Weighted clusters for the spin-1/2 XXZ model on the anisotropic triangular lattice, J = (1, 0.2), Δ = 1.5

Spins 1/2 sit on the infinite anisotropic triangular lattice. Its 2D cell has one site (A), and A(0,1) is A shifted by (0,1) cells. Each cell's three bonds form two symmetry classes:
class 1, J₁ = 1: A–A(0,1), A–A(1,−1) (making a connected net)
class 2, J₂ = 0.2: A–A(1,0) (making chains)
H = Σ J (SˣᵢSˣⱼ + SʸᵢSʸⱼ + Δ SᶻᵢSᶻⱼ) counts each bond once, with Δ = 1.5 and ħ = 1. Bound the ground-state energy per site, e.

Bounds are rounded outwards (lower ones down, upper ones up). Unless stated otherwise, gaps and percentages come from the printed numbers.

Let t₁, t₂ be the means of ⟨SˣSˣ + SʸSʸ⟩ over each class and z₁, z₂ those of ⟨SᶻSᶻ⟩ over each class. Then e = 2t₁ + 0.2 t₂ + 3z₁ + 0.3 z₂. One bond splits by its total Sᶻ, with levels −0.875, 0.125, 0.375 in class 1; −0.175, 0.025, 0.075 in class 2. Term by term, e ≥ −2 × 0.875 − 0.175 = −1.9250.

Any state bounds e from above. These repeat a unit along the given cell vectors, perhaps with commuting or disjoint gates on top, so that interval arithmetic can evaluate them on the infinite lattice.
optimized unit | repeated by | e ≤
two unentangled spins | (1,0) (1,−2) | −0.675 + 10⁻⁶
two spins with 6 commuting gates exp(−iθSᶻSᶻ), one a bond, in local axes | (1,0) (1,−2) | −0.7847
one 16-site cluster | (4,−4) (2,2) | −0.7672
one 16-site cluster joined by three 4-site gates | (4,−4) (2,2) | −0.7954

For Anderson's cluster bound, spread one cell's total couplings, 2 for t₁, 0.2 for t₂, 3 for z₁ and 0.3 for z₂, over the matching terms in a cluster, to make an operator W. Averaged over its symmetry copies, ⟨W⟩ = e in the ground state, so e ≥ λ for its lowest eigenvalue λ. The weights can be tuned, and other terms added with weights that cancel over equivalent places, since neither changes that average. These are six of 48 clusters tried with tuned weights, each the best trade-off of bound and simplicity in its size range, except IV, picked as a weaker contrast:
I, A with four of its six neighbours: A, A(0,1), A(0,−1), A(1,−1), A(−1,1)
II, A with its six neighbours: A, A(1,0), A(−1,0), A(0,1), A(0,−1), A(1,−1), A(−1,1)
III, a class-2 bond with six of its eight neighbours: A, A(1,0), A(0,1), A(1,−1), A(0,−1), A(1,1), A(−1,1), A(2,−1)
IV, A with four of its six neighbours and four further sites: A, A(0,1), A(0,−1), A(1,−1), A(−1,1), A(0,2), A(0,−2), A(2,−2), A(−2,2)
V, a class-2 bond with six of its eight neighbours and four further sites: A, A(1,0), A(0,1), A(1,−1), A(0,−1), A(1,1), A(−1,1), A(2,−1), A(0,2), A(1,−2), A(−1,2), A(2,−2)
VI, a class-2 bond with six of its eight neighbours and six further sites: A, A(1,0), A(0,1), A(1,−1), A(0,2), A(1,−2), A(−1,2), A(2,−2), A(−1,3), A(2,−3), A(0,−1), A(1,1), A(−1,1), A(2,−1)

The table has certified lower bounds on e, with the number of free weights in brackets. The gap is from a row's best bound to the best trial state's energy, relative to that energy's magnitude, 0.7954.
cluster | sites | bonds by class | equal weights | tuned weights | added pair terms | added four-site terms | gap | seconds
I | 5 | 4+2 | −0.8684 | none free | none free | none free | 9.2% | <0.1
II | 7 | 8+4 | −0.9557 | −0.8403 (4) | none free | −0.8401 (7) | 5.6% | 0.4
III | 8 | 8+5 | −0.8612 | −0.8258 (4) | −0.8257 (6) | −0.8249 (19) | 3.7% | 0.6
IV | 9 | 8+2 | −1.0714 | −0.8504 (2) | −0.8321 (4) | −0.8321 (6) | 4.6% | 0.5
V | 12 | 16+7 | −0.9078 | −0.8151 (10) | −0.8094 (20) | not run | 1.8% | 2
VI | 14 | 20+7 | −0.8611 | −0.8096 (12) | −0.8064 (32) | not run | 1.4% | 22
On VI, tuned weights close 78% of the gap from −0.8611 and added pair terms 4.9%. The 8 sites of III beat the 9 of IV by 0.0072.

Number the sites of V from 1 to 12. Each row's terms share its weight evenly.
for | terms | equal weight | mean in a ground state of that W | tuned weight
t₁ | 1–3, 1–4, 2–3, 2–4 | 0.5 | −0.180 | 0.91
t₁ | 1–5, 1–7, 2–6, 2–8 | 0.5 | −0.189 | 0.56
t₁ | 3–9, 3–11, 4–10, 4–12 | 0.5 | −0.182 | 0.45
t₁ | 5–10, 6–9, 7–11, 8–12 | 0.5 | −0.363 | 0.08
t₂ | 1–2 | 1/35 | 0.073 | −0.11
t₂ | 3–6, 3–7, 4–5, 4–8 | 4/35 | 0.093 | 0.18
t₂ | 9–11, 10–12 | 2/35 | 0.043 | 0.13
z₁ | 1–3, 1–4, 2–3, 2–4 | 0.75 | −0.155 | 1.64
z₁ | 1–5, 1–7, 2–6, 2–8 | 0.75 | −0.148 | 0.65
z₁ | 3–9, 3–11, 4–10, 4–12 | 0.75 | −0.144 | 0.91
z₁ | 5–10, 6–9, 7–11, 8–12 | 0.75 | −0.216 | −0.2
z₂ | 1–2 | 3/70 | 0.117 | −0.18
z₂ | 3–6, 3–7, 4–5, 4–8 | 6/35 | 0.114 | 0.24
z₂ | 9–11, 10–12 | 3/35 | 0.083 | 0.24
Equal weights let t₁ be −0.363 on 5–10 but −0.180 on the equivalent 1–3. Tuning gives these two terms the weights 0.020 and 0.23, and both means become −0.162 in a mixture of the tuned W's lowest states. For total Sᶻ = 0, 1, 2, 3, 4, W's lowest levels are −0.8150, −0.8137, −0.8146, −0.7492, −0.6895, and no other sector goes below the least of them. With these rounded weights, interval Cholesky factorization proves W ≥ −0.8151, so e ≥ −0.8151.

That optimum still tells apart operators that the lattice makes equivalent. Added terms equalize the sets (a), (b) and (c) in turn, each the best of up to four tried, using three of the ten further free weights.
set | added terms | mean just before its turn | weight
(a) | SˣSˣ + SʸSʸ on 3–10, 3–12, 4–9, 4–11 | −0.048 | 0.05
(a) | SˣSˣ + SʸSʸ on 5–11, 6–12, 7–10, 8–9 | −0.167 | −0.05
(b) | Sᶻ₁Sᶻ₆, Sᶻ₁Sᶻ₈, Sᶻ₂Sᶻ₅, Sᶻ₂Sᶻ₇ | −0.161 | 0.22
(b) | Sᶻ₅Sᶻ₁₂, Sᶻ₇Sᶻ₉, Sᶻ₈Sᶻ₁₀, Sᶻ₆Sᶻ₁₁ | −0.172 | −0.22
(c) | Sᶻ₃Sᶻ₁₀, Sᶻ₃Sᶻ₁₂, Sᶻ₄Sᶻ₉, Sᶻ₄Sᶻ₁₁ | −0.159 | 0.14
(c) | Sᶻ₆Sᶻ₁₂, Sᶻ₇Sᶻ₁₀, Sᶻ₈Sᶻ₉, Sᶻ₅Sᶻ₁₁ | −0.170 | −0.14
The 14 earlier weights are now 0.9, 0.55, 0.49, 0.06, −0.05, 0.22, 0.03, 1.73, 0.67, 0.74, −0.14, 0.02, 0.19, 0.09. With this rounding, W ≥ −0.8103, so e ≥ −0.8103, a gain of 0.0048. With unrounded weights, the three steps bring 65%, 23% and 12% of the gain. The table's −0.8094 comes from a separate certificate, with all 20 free weights tuned to seven decimals.

The best lower bound is the table's entry for VI with added pair terms, whose certificate isn't printed. So −0.8064 ≤ e ≤ −0.7954, which is 0.1204 to 0.1314 below the unentangled state's −0.675. Diagonalizing 16 sites with periods (4,0) (2,−4) gives an uncertified −0.8107, which the lower bound rules out for the infinite lattice.
uncertified mean | optimum of cluster VI | best trial state | difference × coefficient in e
t₁ | −0.1465 | −0.1185 | 0.0560
t₂ | 0.0499 | 0.0279 | −0.0044
z₁ | −0.1914 | −0.2074 | −0.0480
z₂ | 0.1697 | 0.1931 | 0.0070
The last column adds up to 0.0106, which differs from cluster VI's gap of 0.0110 owing to rounding.

Retuning cluster V, without added terms, at other values of Δ gives these bounds, beside its uncertified means:
Δ | e ≥ | t₁ | t₂ | z₁ | z₂
0 | −0.5213 | −0.28 | 0.24 | −0.05 | −0.001
0.5 | −0.5839 | −0.28 | 0.21 | −0.07 | 0.02
1 | −0.6738 | −0.24 | 0.14 | −0.12 | 0.07
2 | −0.9997 | −0.11 | 0.03 | −0.22 | 0.21
2.5 | −1.2030 | −0.08 | 0.01 | −0.23 | 0.22
3.5 | −1.6300 | −0.06 | 0.01 | −0.24 | 0.24
Used as a trial state at another Δ, the original ground state has energy e + (2z₁ + 0.2 z₂)(Δ − 1.5), which can't be below that row's bound. Since e ≤ −0.7954, Δ = 2.5 gives 2z₁ + 0.2 z₂ ≥ (−1.2030 + 0.7954)/1 ≥ −0.408 and Δ = 1 gives 2z₁ + 0.2 z₂ ≤ (−0.6738 + 0.7954)/(−0.5) ≤ −0.243.